A four-state model of the C6–N1 π bond order in 2-borylpyridine, bounded by hand

2-Borylpyridine, C₅H₆BN, is the planar ring N–C(BH₂)–CH–CH–CH–CH, numbered 1 to 6 in that order, with B7 on C2. The ring atoms lie on a circle in the yz plane, with z pointing from its centre to N1 and numbers increasing from +z towards +y, and outside bonds are radial (120° angles within substituents). It has N1–C2 = 1.36, C2–C3 = 1.41, C3–C4 = 1.40, C4–C5 = 1.39, C5–C6 = 1.41, C6–N1 = 1.32, C2–B7 = 1.55, B–H = 1.19 and C–H = 1.09 Å. Take the Coulomb Hamiltonian Ĥ of 6 π electrons (42 more are frozen) in 7 orbitals: π₁² π₂² π₃² of Hartree–Fock (RHF) in cc-pVDZ, and the 4 virtual π combinations closest to the STO-3G space. A is the C6–N1 π bond order, ½(u†v + v†u) summed over spin, for their atomic p_x orbitals u and v. Atomic orbitals are the valence STO-3G functions, projected on the active orbitals and Löwdin-orthogonalized.

Keep only the RHF determinant Φ and the normalized parts π₂ π₃ → π₄ π₅ of ĤΦ, π₃ → π₅ of AΦ and π₂² → π₅² of ĤΦ. In that order, rounding defines a finite model. With rows separated by semicolons, the energy above Φ's, in 0.01 Eh, is
H = [0, 7, 0, 7; 7, 75, −1, 2; 0, −1, 38, −2; 7, 2, −2, 74],
and A = 0.7093 + 0.01B, with
B = [0, 0, 14, 0; 0, −36, −7, 0; 14, −7, −26, 0; 0, 0, 0, −73].
Enclose ⟨B⟩ in the lowest eigenvector ψ of H, whose eigenvalue is E₀. Bounds are rounded outwards.

The bounds on s² and 2sΔ, and the second proof's energy U, are rounded up before they are used. Widths and the percentage come from the printed numbers.

Without its first row and column, H has Gershgorin discs that start at 75 − 1 − 2 = 72, 38 − 1 − 2 = 35 and 74 − 2 − 2 = 70. By interlacing, its second eigenvalue is at least β = 35. The discs of B give −73 ≤ B ≤ 14. A trial vector with mean energy U and variance σ² is within an angle of ψ whose sine s obeys s² ≤ σ²/(σ² + (β − U)²). If B has mean b and variance Δ² in it, splitting ψ along and across it gives b − 2sΔ − s²(b + 73) ≤ ⟨B⟩ ≤ b + 2sΔ + s²(14 − b).

Φ itself has U = b = 0, σ² = 7² + 7² = 98 and Δ² = 14² = 196. So s² ≤ 98/(98 + 35²) ≈ 0.0741, 2sΔ ≤ 7.63, and ⟨B⟩ lies in [−14, 9].

First-order perturbation theory gives (1, −7/75, 0/38, −7/74), and 20 times that rounds to v = (20, −2, 0, −2). Then v·v = 408, Hv = (−28, −14, 6, −12) and Bv = (0, 72, 294, 146), so U = −508/408 ≈ −1.24510, σ² = 1160/408 − U² ≈ 1.2929, b = −436/408 ≈ −1.069 and Δ² = 112936/408 − b² ≈ 275.7. So s² ≤ 1.2929/(1.2929 + 36.245²) ≈ 0.000984, 2sΔ ≤ 1.05, and ⟨B⟩ lies in [−2.2, 0.0].

Correcting each entry but the first by its residual over H_ii − U gives (20, −2 + 16.5/76.2, −6/39.2, −2 + 14.5/75.2), and 5 times that rounds to v = (100, −9, −1, −9). Then v·v = 10163, Hv = (−126, 8, −11, 18) and Bv = (−14, 331, 1489, 657), so U = −12823/10163 ≈ −1.2617337, σ² = 16385/10163 − U² ≈ 0.020249, b = −11781/10163 ≈ −1.159 and Δ² = 2758527/10163 − b² ≈ 270.1. So s² ≤ 0.020249/(0.020249 + 36.262²) ≈ 1.54×10⁻⁵, 2sΔ ≤ 0.129, and ⟨B⟩ lies in [−1.29, −1.02].

A second proof needs no gap. If H + λB − L is positive, its mean in ψ gives λ⟨B⟩ ≥ L − E₀ ≥ L − U, with U = −1.26173 from the last v. Each L is just under the lowest eigenvalue of H + λB, found numerically, at the best of 12 round λ of each sign. For λ = 0.01 and L = −1.27358 that matrix is [1.27358, 7, 0.14, 7; 7, 75.91358, −1.07, 2; 0.14, −1.07, 39.01358, −2; 7, 2, −2, 74.54358]. Eliminating from the last row up, exactly but shown rounded, leaves [0.616246, 6.81219, 0.32781; 6.81219, 75.85992, −1.01634; 0.32781, −1.01634, 38.95992], then [0.613488, 6.820742; 6.820742, 75.833407], and finally 0.613488 − 6.820742²/75.833407 ≈ 5×10⁻⁶. All pivots are positive, so ⟨B⟩ ≥ (−1.27358 + 1.26173)/0.01 = −1.185.

For λ = −0.01 and L = −1.25205 that matrix is [1.25205, 7, −0.14, 7; 7, 76.61205, −0.93, 2; −0.14, −0.93, 39.51205, −2; 7, 2, −2, 75.98205]. Eliminating from the last row up, exactly but shown rounded, leaves [0.607161, 6.815746, 0.044254; 6.815746, 76.559406, −0.877356; 0.044254, −0.877356, 39.459406], then [0.607111, 6.81673; 6.81673, 76.539899], and finally 0.607111 − 6.81673²/76.539899 ≈ 6×10⁻⁶. All pivots are positive, so ⟨B⟩ ≤ (−1.25205 + 1.26173)/(−0.01) = −0.968.

The second proof's interval is 1.2 times narrower than the first proof's best. Together they put ⟨B⟩ in [−1.185, −1.02], and this model's ⟨A⟩ in [0.69745, 0.6991]. Diagonalization (uncertified) gives E₀ = −1.26218, a second eigenvalue of 37.9 against β = 35, and ⟨B⟩ = −1.076, of whose size the width is 15%. With all ¹A′ states of these orbitals, ⟨A⟩ would be 0.670; the bounds cover neither the truncation nor the rounding.